Magnetization steps of spins 3/2 on a sawtooth chain of 3 triangles

All 7 sites have spin s = 3/2. H = Σ J Sᵢ·Sⱼ over 9 bonds:
J = 3 on 1–2, 2–3, 3–4, 4–5, 5–6, 6–7
J = 1 on 1–3, 3–5, 5–7
Bound the lowest energy E(S) of each total spin. With M the total Sᶻ, which M are provably the ground state's in H − hM?

Bounds on E(S) are rounded outwards (lower ones down, upper ones up), and the largest ε is rounded up. Gaps, steps and percentages come from the printed numbers.

The polarized state has E(21/2) = 6×6.75 + 3×2.25 = 47.25. A magnon Σ uᵢS⁻ᵢ lowers this by ε if εuᵢ = Σⱼ J sⱼ(uᵢ − uⱼ). Here Σⱼ J sⱼ is 6 on {1,7}, 9 on {2,4,6} and 12 on {3,5}, which leads to ε(ε³ − (57/2)ε² + (855/4)ε − 2025/8)(ε³ − (69/2)ε² + (1431/4)ε − 8505/8) = 0. The largest ε is the top root of ε³ − (69/2)ε² + (1431/4)ε − 8505/8, just under 17.6229. With each spin split into 2s spins 1/2, magnons are bosons whose hard cores and SᶻSᶻ repulsion (J > 0) only raise the energy, so E(21/2 − k) ≥ 47.25 − 17.6229k, and ε is the saturation field.

For S = 5/2, split H − 2M into solvable pieces, whose minima add up to a lower bound. S(A) sums the spins on the sites A, and a ⊗ b → c gives the sizes of two spins and of their sum. M′ is a piece's own M:
  S₁·S₂ − M′ is least at 3/2 ⊗ 3/2 → 0: −3.75 − 1×0 = −3.75; likewise S₆·S₇
  S₃·S₄ − M′ is least at 3/2 ⊗ 3/2 → 0: −3.75 − 1×0 = −3.75; likewise S₄·S₅
  S₂·S(1,3) is least at 3/2 ⊗ 3 → 3/2: −6; likewise S₆·S(5,7)
  S₃·S(2,4) is least at 3/2 ⊗ 3 → 3/2: −6; likewise S₅·S(4,6)
  0.5 S(1,2,3)² − M′ is least at spin 1/2: 0.5×0.75 − 1×(1/2) = −0.125; likewise S(5,6,7)²
  0.5 S(3,4,5)² is least at spin 1/2: 0.5×0.75 = 0.375
Bonds in several pieces get their full J: 3×1 = 3 on 1–2, 2–3, 3–4 (and bonds equivalent by symmetry). The pieces' fields total 2×1 = 2 on every site. Subtract the squares' s(s+1) terms, 16.875. The sum is −2×3.75 − 2×3.75 − 2×6 − 2×6 − 2×0.125 + 0.375 − 16.875 = −55.75, so at M = S, E(S) ≥ −55.75 + 2S.

A moment bound minimizes ⟨H⟩ requiring only ⟨O†O⟩ ≥ 0 for spin polynomials O of a given degree (at degree 3, scalars and vectors on connected sites), and that S² acts as S(S+1) in the moments used. From degree 2 it also uses two facts about a sector's lowest state: ⟨[H, Sᵢ·Sⱼ×Sₖ]⟩ = 0, and ⟨[O, [H, O]]⟩ ≥ 0 for O = Σ c Sᵢ·Sⱼ. At S = 5/2 the sizes are 12 (<0.1 s), 135 (0.1 s) and 449 (0.3 s) moments. Certified bounds on E(S), with the pieces retuned for each S:
S | multiplets | magnons ≥ | pieces ≥ | degree 1 ≥ | degree 2 ≥ | degree 3 ≥ | trial ≤
19/2 | 6 | 29.627 | 27.750 | 11.621 | 29.204 | 29.627 | 29.628
17/2 | 21 | 12.004 | 9.750 | −2.710 | 13.313 | 13.791 | 13.825
15/2 | 56 | −5.619 | −5.887 | −15.255 | −0.609 | −0.067 | 0.121
13/2 | 119 | −23.242 | −20.750 | −26.077 | −12.668 | −12.086 | −11.932
11/2 | 210 | −40.865 | −31.584 | −35.229 | −22.916 | −22.320 | −22.061
9/2 | 315 | −58.488 | −41.000 | −42.762 | −31.381 | −30.794 | −30.588
7/2 | 400 | −76.111 | −46.500 | −48.728 | −38.120 | −37.575 | −37.329
5/2 | 426 | −93.734 | −50.750 | −53.195 | −43.190 | −42.744 | −42.588
3/2 | 364 | −111.357 | −51.750 | −56.251 | −46.522 | −46.312 | −46.271
1/2 | 210 | −128.979 | −51.750 | −55.145 | −45.991 | −45.707 | −45.628

Relative to the spectrum's width, about 47.25 + 46.271 = 93.521, the worst gaps to the trial energies are 89% for magnons (at S = 1/2), 11% for pieces (at S = 9/2), 19% for degree 1 (at S = 19/2), 0.91% for degree 2 (at S = 11/2) and 0.28% for degree 3 (at S = 11/2).

M = S is lowest wherever its trial energy − hS is below the lower bound − hS′ of every other spin S′. That proves these steps below saturation:
  M = 3/2 between h = 0 and −42.744 + 46.271 = 3.527
  M = 5/2 between h = −42.588 + 46.312 = 3.724 and −37.575 + 42.588 = 5.013
  M = 7/2 between h = −37.329 + 42.744 = 5.415 and −30.794 + 37.329 = 6.535
  M = 9/2 between h = −30.588 + 37.575 = 6.987 and −22.32 + 30.588 = 8.268
  M = 11/2 between h = −22.061 + 30.794 = 8.733 and −12.086 + 22.061 = 9.975
  M = 13/2 between h = −11.932 + 22.32 = 10.388 and −0.067 + 11.932 = 11.865
  M = 15/2 between h = 0.121 + 12.086 = 12.207 and 13.791 − 0.121 = 13.67
  M = 17/2 between h = 13.825 + 0.067 = 13.892 and 29.627 − 13.825 = 15.802
  M = 19/2 between h = 29.628 − 13.791 = 15.837 and 47.25 − 29.628 = 17.622
The widest of these, at 1/7 of the full M, spans 20% of the saturation field. With the upper and lower bounds swapped, the same test shows that S = 1/2 is never lowest at any h ≥ 0.